Casimir bounds for a Heisenberg magnet on an infinite decorated chain of four sites per cell

Site i has spin sᵢ and spin vector Sᵢ (ħ = 1). H is the sum of h over all shifts of the site numbers by multiples of 4. Enclose the ground-state energy per cell, e₀, for
  (a) h = S₁·S₂ + S₁·S₄ + S₁·S₆ + S₂·S₄ + S₂·S₆ + S₂·S₇ + S₃·S₄ + S₃·S₆, with spin 3/2 on sites 1 and 3; 1/2 on sites 2 and 4
  (b) h = S₁·S₂ + S₁·S₄ + S₁·S₆ + S₂·S₄ + S₂·S₆ + S₂·S₇ + S₃·S₄ + S₃·S₆, with spin 1/2 on site 1; 5/2 on sites 2, 3 and 4
  (c) h = S₁·S₂ + 3S₁·S₄ + S₁·S₆ + 3S₂·S₄ + S₂·S₆ + 2S₂·S₇ + 3S₃·S₄ + S₃·S₆, with all spins 1/2

Bounds are rounded outwards (lower ones down, upper ones up). Percentages come from the rounded numbers as printed.

(a) Giving each term its own lowest eigenvalue, e₀ ≥ −9. Larger blocks can do better, and the addition of angular momenta solves some of them. Translates of a term count as the same term.

If the spins of two groups of sites add up to p ≥ q, the scalar product of their spin vectors is at least −q(p + 1). Allowing stars (a site with some of its neighbours), write h as the sum of the left sides in
  (1/2)S₆·(S₁ + S₃ + S₅ + S₈ + S₁₁) ≥ −(1/2)·(1/2)·(15/2) = −15/8
  (1/2)S₆·(S₁ + S₂ + S₃ + S₅ + S₈ + S₁₀ + S₁₁) ≥ −(1/2)·(1/2)·(17/2) = −17/8
  S₄·(S₁ + S₃) ≥ −(1/2)·4 = −2
The shared terms add up: 1/2 + 1/2 = 1 for S₁·S₆, S₃·S₆, S₁·S₂, S₂·S₄, S₂·S₇; (1/2)·2 = 1 for S₂·S₆. So e₀ ≥ −6. Allowing fully connected groups gains nothing. Allowing bipartite blocks (two groups with every bond between them) gains nothing.

For an upper bound, take the state, repeated every four sites, with
  S₁ + S₃ (spin 3) and S₄ + S₆ (spin 1) coupled to spin 2 up, with scalar product −4 and ⟨S₁ᶻ⟩ = ⟨S₃ᶻ⟩ = 4/3, ⟨S₄ᶻ⟩ = ⟨S₆ᶻ⟩ = −1/3
In a group of sites at its largest spin p, Sᵢ acts as sᵢ/p times the group's spin, and an inner bond gives sᵢsⱼ. The moments follow from a rule: if spins p and q are coupled to total spin S with Sᶻ = S, the first has the mean z component [S(S+1) + p(p+1) − q(q+1)]/(2S + 2). A bond between separate factors of the state gives ⟨Sᵢᶻ⟩⟨Sⱼᶻ⟩. This gives ⟨h⟩ = (4/3)·(−1/3) − 1 − 1 + (−1/3)·(−1/3) + (−1/3)·(−1/3) + (−1/3)·(4/3) − 1 − 1 = −14/3 ≤ −4.6666.

Hence −6 ≤ e₀ ≤ −4.6666, a gap of 29% of the trial energy's depth below the spectrum's mean (at 0).

(b) Term by term, e₀ ≥ −49.

Allowing stars, write h as the sum of the left sides in
  (1/2)S₁·(S₂ + S₄ + S₆) ≥ −17/8
  (1/2)S₆·(S₁ + S₂ + S₃ + S₅ + S₈ + S₁₀ + S₁₁) ≥ −(1/2)·(5/2)·(29/2) = −145/8
  (1/2)S₇·(S₂ + S₈ + S₁₀) ≥ −(1/2)·(5/2)·(17/2) = −85/8
  (1/2)S₄·(S₁ + S₂ + S₃) ≥ −(1/2)·(5/2)·(13/2) = −65/8
Here 1/2 + 1/2 = 1 for S₁·S₂, S₁·S₄, S₁·S₆, S₃·S₆, S₂·S₄, S₂·S₇, S₃·S₄; (1/2)·2 = 1 for S₂·S₆. So e₀ ≥ −39.

Over all pairs of a group with total spin S, Σ Sᵢ·Sⱼ = [S(S+1) − Σ sᵢ(sᵢ+1)]/2. Allowing fully connected groups, write h as the sum of the left sides in
  (1/4)S₁·(S₄ + S₆) ≥ −(1/4)·(1/2)·6 = −3/4
  (1/4)S₆·(S₁ + S₂ + S₃ + S₈ + S₁₀ + S₁₁) ≥ −(1/4)·(5/2)·14 = −35/4
  (3/4)S₇·(S₂ + S₈ + S₁₀) ≥ −(3/4)·(5/2)·(17/2) = −255/16
  (1/4)S₄·(S₁ + S₂ + S₃) ≥ −(1/4)·(5/2)·(13/2) = −65/16
  (1/2)[S₁·S₂ + S₁·S₄ + S₂·S₄] ≥ (1/2)(3/4 − 3/4 − 2·(35/4))/2 = −35/8
  (1/2)[S₁·S₂ + S₁·S₆ + S₂·S₆] ≥ −35/8
Here 1/4 + 1/4 + 1/2 = 1 for S₁·S₄, S₁·S₆, S₂·S₄; (1/4)·2 + 1/2 = 1 for S₂·S₆; 1/4 + 3/4 = 1 for S₃·S₆, S₂·S₇; 3/4 + 1/4 = 1 for S₃·S₄; 1/2 + 1/2 = 1 for S₁·S₂. So e₀ ≥ −153/4 = −38.25. Allowing bipartite blocks gains nothing.

For an upper bound, take the state, repeated every eight sites, with
  S₁ᶻ = 1/2, S₂ᶻ = S₃ᶻ = S₈ᶻ = 5/2, S₄ᶻ = S₆ᶻ = S₇ᶻ = −5/2, S₅ᶻ = −1/2
Two cells give e₀ ≤ [(1/2)·(5/2) + (1/2)·(−5/2) + (1/2)·(−5/2) + (5/2)·(−5/2) + (5/2)·(−5/2) + (5/2)·(−5/2) + (5/2)·(−5/2) + (5/2)·(−5/2) + (−1/2)·(−5/2) + (−1/2)·(5/2) + (−1/2)·(5/2) + (−5/2)·(5/2) + (−5/2)·(5/2) + (−5/2)·(5/2) + (−5/2)·(5/2) + (−5/2)·(5/2)]/2 = −65/2 = −32.5.

Hence −38.25 ≤ e₀ ≤ −32.5, a gap of 18% of the trial energy's depth below the spectrum's mean (at 0).

(c) Term by term, e₀ ≥ −45/4.

Allowing stars, write h as the sum of the left sides in
  S₁·S₄ ≥ −(1/2)·(3/2) = −3/4
  (1/2)S₆·(S₁ + S₃ + S₅ + S₈ + S₁₁) ≥ −(1/2)·(1/2)·(7/2) = −7/8
  (1/2)S₆·(S₁ + S₂ + S₃ + S₅ + S₈ + S₁₀ + S₁₁) ≥ −(1/2)·(1/2)·(9/2) = −9/8
  S₇·(S₂ + S₈) ≥ −(1/2)·2 = −1
  2S₄·(S₁ + S₂ + S₃) ≥ −2·(1/2)·(5/2) = −5/2
Here 1 + 2 = 3 for S₁·S₄, S₃·S₄; 1/2 + 1/2 = 1 for S₁·S₆, S₃·S₆, S₁·S₂; 1/2 + 1/2 + 2 = 3 for S₂·S₄; 1/2 + 1/2 + 1 = 2 for S₂·S₇; (1/2)·2 = 1 for S₂·S₆. So e₀ ≥ −25/4 = −6.25.

Allowing fully connected groups, write h as the sum of the left sides in
  (1/2)S₆·(S₁ + S₃ + S₈ + S₁₁) ≥ −(1/2)·(1/2)·3 = −3/4
  (1/2)S₆·(S₁ + S₂ + S₃ + S₈ + S₁₀ + S₁₁) ≥ −(1/2)·(1/2)·4 = −1
  S₇·(S₂ + S₈) ≥ −1
  S₄·(S₁ + S₃) ≥ −1
  S₄·(S₁ + S₂ + S₃) ≥ −(1/2)·(5/2) = −5/4
  S₁·S₂ + S₁·S₄ + S₂·S₄ ≥ (3/4 − 3·(3/4))/2 = −3/4
Here 1/2 + 1/2 = 1 for S₁·S₆, S₃·S₆; 1/2 + 1/2 + 1 + 1 = 3 for S₂·S₄; 1/2 + 1/2 + 1 = 2 for S₂·S₇; (1/2)·2 = 1 for S₂·S₆; 1 + 1 + 1 = 3 for S₃·S₄, S₁·S₄. So e₀ ≥ −23/4 = −5.75. Allowing bipartite blocks gains nothing.

For an upper bound, take the state, repeated every eight sites, with
  S₄ and S₁ + S₂ + S₃ (spin 3/2) coupled to spin 1 down, with scalar product −5/4 and ⟨S₁ᶻ⟩ = ⟨S₂ᶻ⟩ = ⟨S₃ᶻ⟩ = −5/12, ⟨S₄ᶻ⟩ = 1/4
  S₅ + S₆ + S₇ (spin 3/2) and S₈ coupled to spin 1 up, with scalar product −5/4 and ⟨S₅ᶻ⟩ = ⟨S₆ᶻ⟩ = ⟨S₇ᶻ⟩ = 5/12, ⟨S₈ᶻ⟩ = −1/4
Two cells give e₀ ≤ [1/4 + 3·(−5/12) + (−5/12)·(5/12) + 3·(−5/12) + (−5/12)·(5/12) + 2·(−5/12)·(5/12) + 3·(−5/12) + (−5/12)·(5/12) + 1/4 + 3·(−5/12) + (5/12)·(−5/12) + 3·(−5/12) + (5/12)·(−5/12) + 2·(5/12)·(−5/12) + 3·(−5/12) + (5/12)·(−5/12)]/2 = −629/144 ≤ −4.3680.

Hence −5.75 ≤ e₀ ≤ −4.3680, a gap of 32% of the trial energy's depth below the spectrum's mean (at 0). A ring of 12 sites gives −4.551 (uncertified).